Density-matrix bounds for gallane (GaH₃) as the orbital space grows

The model geometry is planar D3h, with these bond lengths in Å: each Ga–H 1.57. H(M) is the Coulomb Hamiltonian of 6 electrons in the 3 highest filled orbitals of restricted Hartree–Fock/cc-pVDZ and the first M − 3 of their MP2 natural virtual orbitals, with 14 inner orbitals (7 a₁, 1 a₂, 3 b₁, 3 b₂) kept full. This finite model is defined by its integrals in double precision, and its lower bounds say nothing about the continuum.

Orbitals (C2v labels; main atomic weights; outer means beyond the valence shells):
1 (a₁): σ(Ga–H); Ga 4s 51%, H 1s 48%
2 (a₁): σ(Ga–H1); H1 1s 40%, Ga 4p 39%
3 (b₂): σ(Ga–H2, Ga–H3); H2/H3 1s 60%, Ga 4p 39%
4 (a₁): σ*(Ga–H); H 1s 51%, Ga 4s 47%
5 (a₁): σ*(Ga–H1); Ga 4p 56%, H1 1s 25%
6 (b₂): σ*(Ga–H2, Ga–H3); Ga 4p 56%, H2/H3 1s 37%
7 (b₁): Ga 4pπ
8 (a₁), 9 (b₂): outer
10 (a₂), 11 (b₁): outer Ga d
12 (a₁), 13 (a₁), 14 (b₂): outer
15 (b₂): outer H p

E(M) is its lowest singlet eigenvalue, in millihartree (mEh) from the Hartree–Fock determinant Φ, at −1924.9283 hartree. How tight are the lower bounds at M = 4, 6, 7, 9, 11, 14 and 15, and does a bound for one space hold in the next?

Energy bounds are rounded outwards (lower ones down, upper ones up), and the tabulated MP2, CCSD and CCSD(T) energies towards E. The gaps and percentages that follow come from the printed numbers, and are rounded up where marked ≤.

⟨H⟩ is linear in the one- and two-electron density matrices (the moments), so its minimum under conditions that every state obeys is a lower bound, here certified in interval arithmetic. The minimizing moments are called the optimum. With annihilators a, occupations n = a†a and their total N, ⟨B†B⟩ ≥ 0 for any linear combination B of monomials aa (D), a†a† (Q) or a†a (G). For aaa (T1) or a†aa (T2), the three-electron terms cancel in ⟨B†B + BB†⟩ ≥ 0. The moments are spin-invariant, and obey the sum rules ⟨X(N − 6)⟩ = ⟨XS_z⟩ = 0 for X = 1 or a†a.

The MP2 occupations of orbitals 4 to 15 are 0.014, 0.0092, 0.0092, 0.0063, 0.0044, 0.0044, 0.0038, 0.0038, 0.0033, 0.0028, 0.0028, 0.0018. Full CI gives the trial states Ψ, which are numerically exact.
M | determinants | totally symmetric singlet functions | distinct moments | E ≤
4 | C(4,3)² = 16 | 7 | 53 | −7.9415
6 | C(6,3)² = 400 | 95 | 204 | −36.8846
7 | C(7,3)² = 1,225 | 152 | 245 | −39.6984
9 | C(9,3)² = 7,056 | 782 | 648 | −48.9584
11 | C(11,3)² = 27,225 | 2,361 | 1,075 | −63.180
14 | C(14,3)² = 132,496 | 10,792 | 2,863 | −84.35
15 | C(15,3)² = 207,025 | 16,683 | 3,795 | −90.22

Lower bounds, each with its gap over the correlation energy −E(M) and its seconds (– was not run):
M | DQ | DQG | DQG+T1 | DQG+T1+T2
4 | −7.9416 (≤ 0.0013%, 0.02) | −7.9416 (≤ 0.0013%, 0.03) | −7.9416 (≤ 0.0013%, 0.05) | −7.9416 (≤ 0.0013%, 0.08)
6 | −75.0 (103%, 0.04) | −45.19 (23%, 0.07) | −37.557 (1.8%, 0.2) | −36.9429 (0.16%, 0.5)
7 | −87.9 (121%, 0.07) | −50.26 (27%, 0.1) | −41.687 (5.0%, 0.2) | −39.8024 (0.26%, 1)
9 | −138.8 (184%, 0.3) | −61.82 (26%, 0.5) | −55.11 (13%, 0.9) | −49.1538 (0.40%, 7.9)
11 | −194.4 (208%, 0.9) | −77.05 (22%, 1.4) | −72.10 (14%, 4.3) | −63.413 (0.37%, 31)
14 | −246.5 (192%, 28) | −94.91 (13%, 29) | – | –
15 | −255.4 (183%, 33) | −98.94 (9.7%, 79) | – | –
At M = 4 there are only two holes, for which Q is exact.

At M = 6 (moments are uncertified), the DQG optimum violates T1, for example on orbitals 1 [σ(Ga–H)], 2 [σ(Ga–H1)], 3 [σ(Ga–H2, Ga–H3)], 5 [σ*(Ga–H1)] and 6 [σ*(Ga–H2, Ga–H3)]. Take B₁ = a₆↑a₃↑a₁↑ and B₂ = a₅↑a₂↑a₁↑ (braces are anticommutators).
rounded mean of | Ψ | DQG
{B₁†, B₁} = n₁↑n₃↑n₆↑ + (1−n₁↑)(1−n₃↑)(1−n₆↑) = 1 − n₁↑ − n₃↑ − n₆↑ + n₁↑n₃↑ + n₁↑n₆↑ + n₃↑n₆↑ | 0.0017 | 0.0003
{B₂†, B₂} = n₁↑n₂↑n₅↑ + (1−n₁↑)(1−n₂↑)(1−n₅↑) | 0.0017 | 0.0003
{B₁†, B₂} = [n₁↑ + (1−n₁↑)]a†₃↑a†₆↑a₅↑a₂↑ = a†₃↑a†₆↑a₅↑a₂↑ | −0.0017 | −0.0017
In the last column the cross term's size exceeds the Cauchy–Schwarz limit √(0.0003×0.0003) = 0.0003. For B = B₁ + B₂, ⟨B†B + BB†⟩ = 0.0003 + 0.0003 − 2×0.0017 = −0.0028, against 0.0000 in Ψ. Alone, this 2×2 block gives E ≥ −45.06, closing 1.6% of the gap.

At M = 6, the DQG optimum violates T2, for example on orbitals 1 [σ(Ga–H)], 3 [σ(Ga–H2, Ga–H3)], 4 [σ*(Ga–H)], 5 [σ*(Ga–H1)] and 6 [σ*(Ga–H2, Ga–H3)]. Take B₁ = a†₃↓a₆↑a₄↑, B₂ = a†₆↓a₆↑a₁↑ and B₃ = a†₅↓a₆↑a₃↑.
rounded mean of | Ψ | DQG
{B₁†, B₁} = (1−n₃↓)n₄↑n₆↑ + n₃↓(1−n₄↑)(1−n₆↑) = n₃↓ − n₃↓n₄↑ − n₃↓n₆↑ + n₄↑n₆↑ | 0.9755 | 0.9816
{B₂†, B₂} = n₁↑n₆↑(1−n₆↓) + (1−n₁↑)(1−n₆↑)n₆↓ | 0.0044 | 0.0033
{B₃†, B₃} = n₃↑(1−n₅↓)n₆↑ + (1−n₃↑)n₅↓(1−n₆↑) | 0.0040 | 0.0010
{B₁†, B₂} = −[n₆↑ + (1−n₆↑)]a†₄↑a†₆↓a₃↓a₁↑ = −a†₄↑a†₆↓a₃↓a₁↑ | −0.0313 | −0.0439
{B₁†, B₃} = −[n₆↑ + (1−n₆↑)]a†₄↑a†₅↓a₃↓a₃↑ = −a†₄↑a†₅↓a₃↓a₃↑ | 0.0275 | 0.0320
{B₂†, B₃} = −[n₆↑ + (1−n₆↑)]a†₁↑a†₅↓a₆↓a₃↑ = −a†₁↑a†₅↓a₆↓a₃↑ | −0.0010 | 0.0011
For B = B₁ + 8B₂ − 10B₃, the last column gives ⟨B†B + BB†⟩ = 0.9816 + 64×0.0033 + 100×0.0010 − 16×0.0439 − 20×0.0320 − 160×0.0011 = −0.2256, against 0.7663 in Ψ. Alone, this 3×3 block gives E ≥ −45.06, closing 1.6% of the gap.

At M = 7, the DQG optimum violates T1, for example on orbitals 2 [σ(Ga–H1)], 3 [σ(Ga–H2, Ga–H3)], 4 [σ*(Ga–H)] and 5 [σ*(Ga–H1)]. Take B₁ = a₃↓a₃↑a₂↑, B₂ = a₅↓a₅↑a₂↑ and B₃ = a₄↓a₄↑a₂↑.
rounded mean of | Ψ | DQG
{B₁†, B₁} = n₂↑n₃↑n₃↓ + (1−n₂↑)(1−n₃↑)(1−n₃↓) = 1 − n₂↑ − n₃↑ − n₃↓ + n₂↑n₃↑ + n₂↑n₃↓ + n₃↑n₃↓ | 0.9733 | 0.9773
{B₂†, B₂} = n₂↑n₅↑n₅↓ + (1−n₂↑)(1−n₅↑)(1−n₅↓) | 0.0068 | 0.0057
{B₃†, B₃} = n₂↑n₄↑n₄↓ + (1−n₂↑)(1−n₄↑)(1−n₄↓) | 0.0085 | 0.0056
{B₁†, B₂} = [n₂↑ + (1−n₂↑)]a†₃↑a†₃↓a₅↓a₅↑ = a†₃↑a†₃↓a₅↓a₅↑ | −0.0213 | −0.0060
{B₁†, B₃} = [n₂↑ + (1−n₂↑)]a†₃↑a†₃↓a₄↓a₄↑ = a†₃↑a†₃↓a₄↓a₄↑ | −0.0586 | −0.0755
{B₂†, B₃} = [n₂↑ + (1−n₂↑)]a†₅↑a†₅↓a₄↓a₄↑ = a†₅↑a†₅↓a₄↓a₄↑ | 0.0050 | 0.0054
For B = B₁ − 5B₂ + 9B₃, the last column gives ⟨B†B + BB†⟩ = 0.9773 + 25×0.0057 + 81×0.0056 + 10×0.0060 − 18×0.0755 − 90×0.0054 = −0.2116, against 0.5400 in Ψ. Alone, this 3×3 block gives E ≥ −50.14, closing 1.1% of the gap.

At M = 7, the DQG optimum violates T2, for example on orbitals 1 [σ(Ga–H)], 2 [σ(Ga–H1)] and 6 [σ*(Ga–H2, Ga–H3)]. Take B₁ = a†₂↓a₆↑a₂↑ and B₂ = a†₂↓a₆↑a₁↑.
rounded mean of | Ψ | DQG
{B₁†, B₁} = n₂↑(1−n₂↓)n₆↑ + (1−n₂↑)n₂↓(1−n₆↑) = n₂↓ − n₂↑n₂↓ + n₂↑n₆↑ − n₂↓n₆↑ | 0.0036 | 0.0010
{B₂†, B₂} = n₁↑(1−n₂↓)n₆↑ + (1−n₁↑)n₂↓(1−n₆↑) | 0.0061 | 0.0005
{B₁†, B₂} = [(1−n₂↓)n₆↑ − n₂↓(1−n₆↑)]a†₂↑a₁↑ = −(n₂↓ − n₆↑)a†₂↑a₁↑ | −0.0008 | −0.0022
In the last column the cross term's size exceeds the Cauchy–Schwarz limit √(0.0010×0.0005) = 0.0007. For B = B₁ + B₂, ⟨B†B + BB†⟩ = 0.0010 + 0.0005 − 2×0.0022 = −0.0029, against 0.0081 in Ψ. Alone, this 2×2 block gives E ≥ −50.21, closing 0.5% of the gap.

The best bounds enclose the fall in E at each step. The last two columns name the first trial state that lies below the smaller space's lower bound.
step | at least | at most | undercuts DQG | undercuts DQ
4 → 6 | −7.9416 − (−36.8846) = 28.943 | −7.9415 − (−36.9429) = 29.0014 | M = 6 | M = 6
6 → 7 | −36.9429 − (−39.6984) = 2.7555 | −36.8846 − (−39.8024) = 2.9178 | M = 9 | M = 14
7 → 9 | −39.8024 − (−48.9584) = 9.156 | −39.6984 − (−49.1538) = 9.4554 | M = 11 | M = 15
9 → 11 | −49.1538 − (−63.180) = 14.0262 | −48.9584 − (−63.413) = 14.4546 | M = 11 | none here
11 → 14 | −63.413 − (−84.35) = 20.937 | −63.180 − (−94.91) = 31.73 | M = 14 | none here
14 → 15 | −94.91 − (−90.22) = −4.69, but 0 since the spaces are nested | −84.35 − (−98.94) = 14.59 | none here | none here
So a bound does not carry over: the best one for M = 4, 6, 7, 9 or 11 is provably false in the next space.

Floating-point approximations, and the side of E(M) on which the bounds put them:
M | MP2 | CCSD | CCSD(T)
4 | −6.26 above | −7.9416 undecided | −7.9416 undecided
6 | −24.7 above | −36.51 above | −36.761 above
7 | −27.1 above | −39.22 above | −39.531 above
9 | −34.8 above | −48.38 above | −48.772 above
11 | −45.5 above | −62.59 above | −63.002 above
14 | −61.0 above | −83.70 above | −84.17 above
15 | −65.6 above | −89.57 above | −90.05 above
With all 25 virtual orbitals, MP2 gives −75.8.